25 free fermions in a floor plan of seven rectangles

· A · ·
· B C ·
D E F G

The lettered columns are 1, 3, 2 and 1 wide, and the rows, from the top, 2, 3 and 3 high. Spinless fermions fill the lowest 25 levels λₙ of the continuum −∇² in their union, which has hard walls. Bound each level and the total energy. Which particle numbers close a shell?

Bounds, including those on the gaps between levels, are rounded outwards (lower ones down, upper ones up). Gaps and percentages come from the printed bounds.

With area 42, the Li–Yau bound on the sum is 2π×25²/42 ≥ 93.49. Cutting the region into rectangles, and freeing each side that isn't entirely wall, lowers every level. A rectangle's levels are π² times the sum of (half-waves/length)² along x and y:

piece | size | hard on | levels/π²
A | 3×2 | left, right, top | (1/3)² + (1/4)² = 25/144; (2/3)² + (1/4)² = 73/144; (1/3)² + (3/4)² = 97/144; too high: (2/3)² + (3/4)² = 145/144
BC | 5×3 | left, right | (1/5)² + 0 = 1/25; (1/5)² + (1/3)² = 34/225; (2/5)² + 0 = 4/25; (2/5)² + (1/3)² = 61/225; (3/5)² + 0 = 9/25; (3/5)² + (1/3)² = 106/225; (1/5)² + (2/3)² = 109/225; (2/5)² + (2/3)² = 136/225; (4/5)² + 0 = 16/25; (4/5)² + (1/3)² = 169/225; too high: (3/5)² + (2/3)² = 181/225
DEFG | 7×3 | left, right, bottom | (1/7)² + (1/6)² = 85/1764; (2/7)² + (1/6)² = 193/1764; (3/7)² + (1/6)² = 373/1764; (1/7)² + (1/2)² = 53/196; (2/7)² + (1/2)² = 65/196; (4/7)² + (1/6)² = 625/1764; (3/7)² + (1/2)² = 85/196; (5/7)² + (1/6)² = 949/1764; (4/7)² + (1/2)² = 113/196; (1/7)² + (5/6)² = 1261/1764; (5/7)² + (1/2)² = 149/196; (6/7)² + (1/6)² = 1345/1764; too high: (2/7)² + (5/6)² = 1369/1764

Hard partitions raise every level:

piece | size | levels/π²
A | 3×2 | (1/3)² + (1/2)² = 13/36; (2/3)² + (1/2)² = 25/36; (1/3)² + 1 = 10/9; too high: 1 + (1/2)² = 5/4
BC | 5×3 | (1/5)² + (1/3)² = 34/225; (2/5)² + (1/3)² = 61/225; (3/5)² + (1/3)² = 106/225; (1/5)² + (2/3)² = 109/225; (2/5)² + (2/3)² = 136/225; (4/5)² + (1/3)² = 169/225; (3/5)² + (2/3)² = 181/225; (1/5)² + 1 = 26/25; (4/5)² + (2/3)² = 244/225; 1 + (1/3)² = 10/9; too high: (2/5)² + 1 = 29/25
DEFG | 7×3 | (1/7)² + (1/3)² = 58/441; (2/7)² + (1/3)² = 85/441; (3/7)² + (1/3)² = 130/441; (4/7)² + (1/3)² = 193/441; (1/7)² + (2/3)² = 205/441; (2/7)² + (2/3)² = 232/441; (5/7)² + (1/3)² = 274/441; (3/7)² + (2/3)² = 277/441; (4/7)² + (2/3)² = 340/441; (6/7)² + (1/3)² = 373/441; (5/7)² + (2/3)² = 421/441; (1/7)² + 1 = 50/49; (2/7)² + 1 = 53/49; 1 + (1/3)² = 10/9; too high: (6/7)² + (2/3)² = 520/441

Crouzeix–Raviart levels μₙ on triangles of diameter at most h give 1/λₙ ≤ 1/μₙ + (0.1893h)² (Liu). This proves λ₃₁ ≥ 11, which lets the Lehmann–Goerisch method turn 30 piecewise polynomial Ritz functions into lower bounds. Level by level, there are four lower bounds and two upper ones:

n | ≥ cut | ≥ enclosing 7×8 box | ≥ Liu | ≥ Lehmann | ≤ Ritz | ≤ partitioned
1 | 0.394 | 0.355 | 0.570 | 0.57249 | 0.57250 | 1.299
2 | 0.475 | 0.818 | 1.185 | 1.19119 | 1.19120 | 1.492
3 | 1.079 | 0.959 | 1.459 | 1.46927 | 1.46929 | 1.903
4 | 1.491 | 1.422 | 1.885 | 1.89409 | 1.89410 | 2.676
5 | 1.579 | 1.589 | 2.389 | 2.40397 | 2.40398 | 2.910
6 | 1.713 | 1.966 | 2.647 | 2.66687 | 2.66688 | 3.565
7 | 2.086 | 2.193 | 2.925 | 2.94727 | 2.94729 | 4.320
8 | 2.668 | 2.429 | 3.610 | 3.64211 | 3.64212 | 4.588
9 | 2.675 | 2.668 | 3.993 | 4.02757 | 4.02758 | 4.650
10 | 3.273 | 3.200 | 4.217 | 4.26512 | 4.26514 | 4.782
11 | 3.496 | 3.273 | 4.310 | 4.35368 | 4.35371 | 5.193
12 | 3.553 | 3.376 | 4.834 | 4.88944 | 4.88946 | 5.966
13 | 4.280 | 3.839 | 5.295 | 5.35723 | 5.35727 | 6.133
14 | 4.649 | 4.056 | 5.578 | 5.64733 | 5.64737 | 6.200
15 | 4.781 | 4.280 | 5.962 | 6.03939 | 6.03942 | 6.854
16 | 5.003 | 4.610 | 6.194 | 6.27587 | 6.27593 | 7.414
17 | 5.309 | 4.660 | 6.537 | 6.63334 | 6.63343 | 7.610
18 | 5.690 | 5.189 | 6.831 | 6.93022 | 6.93029 | 7.940
19 | 5.965 | 5.652 | 7.197 | 7.30437 | 7.30450 | 8.348
20 | 6.316 | 5.668 | 7.565 | 7.68697 | 7.68724 | 9.423
21 | 6.648 | 5.690 | 8.007 | 8.13609 | 8.13634 | 10.072
22 | 7.055 | 5.753 | 8.317 | 8.46555 | 8.46588 | 10.265
23 | 7.413 | 6.357 | 8.460 | 8.61979 | 8.62038 | 10.676
24 | 7.502 | 6.423 | 8.895 | 9.06850 | 9.06905 | 10.704
25 | 7.525 | 7.078 | 9.301 | 9.50796 | 9.50952 | 10.967

Below, bracketing sums the cut and partitioned columns, and the finer Liu row and the last row sum theirs. The other rows are separate runs. Rows with a polynomial degree use Lehmann–Goerisch and Ritz, on meshes that are plain or graded towards the re-entrant corners. Liu's totals are compared with the last upper bound.

method | size | total ≥ | total ≤ | gap/upper | time
bracketing | 3 and 3 pieces | 102 | 156 | 35% | –
Liu, h = 0.79 | 528 edges | 106.8 | – | 18% | 0.1 s
Liu, h = 0.20 | 8736 edges | 128.1 | – | 1.5% | 2.3 s
degree 2 | 161 functions | no bound, as Ritz value 30 is 12.85 | 137.3 | – | 20 ms
degree 3 | 379 functions | no bound, as Ritz value 30 is 11.10 | 130.7 | – | 30 ms
degree 3, graded | 685 functions | no bound, as Ritz value 30 is 11.08 | 130.5 | – | 60 ms
degree 5, graded | 2831 functions | 129.9956 | 129.9999 | 0.0033% | 0.4 s

With λ₂₆ ≥ 10.11498, the lower bounds' mean spacing is 0.382. The widest proved gaps follow seven particles (at least 0.694, or 1.8 spacings), one particle (at least 0.618, or 1.6 spacings) and 25 particles (at least 0.605, or 1.6 spacings). Even the narrowest, after ten particles, is at least 0.088, so all 25 levels are simple.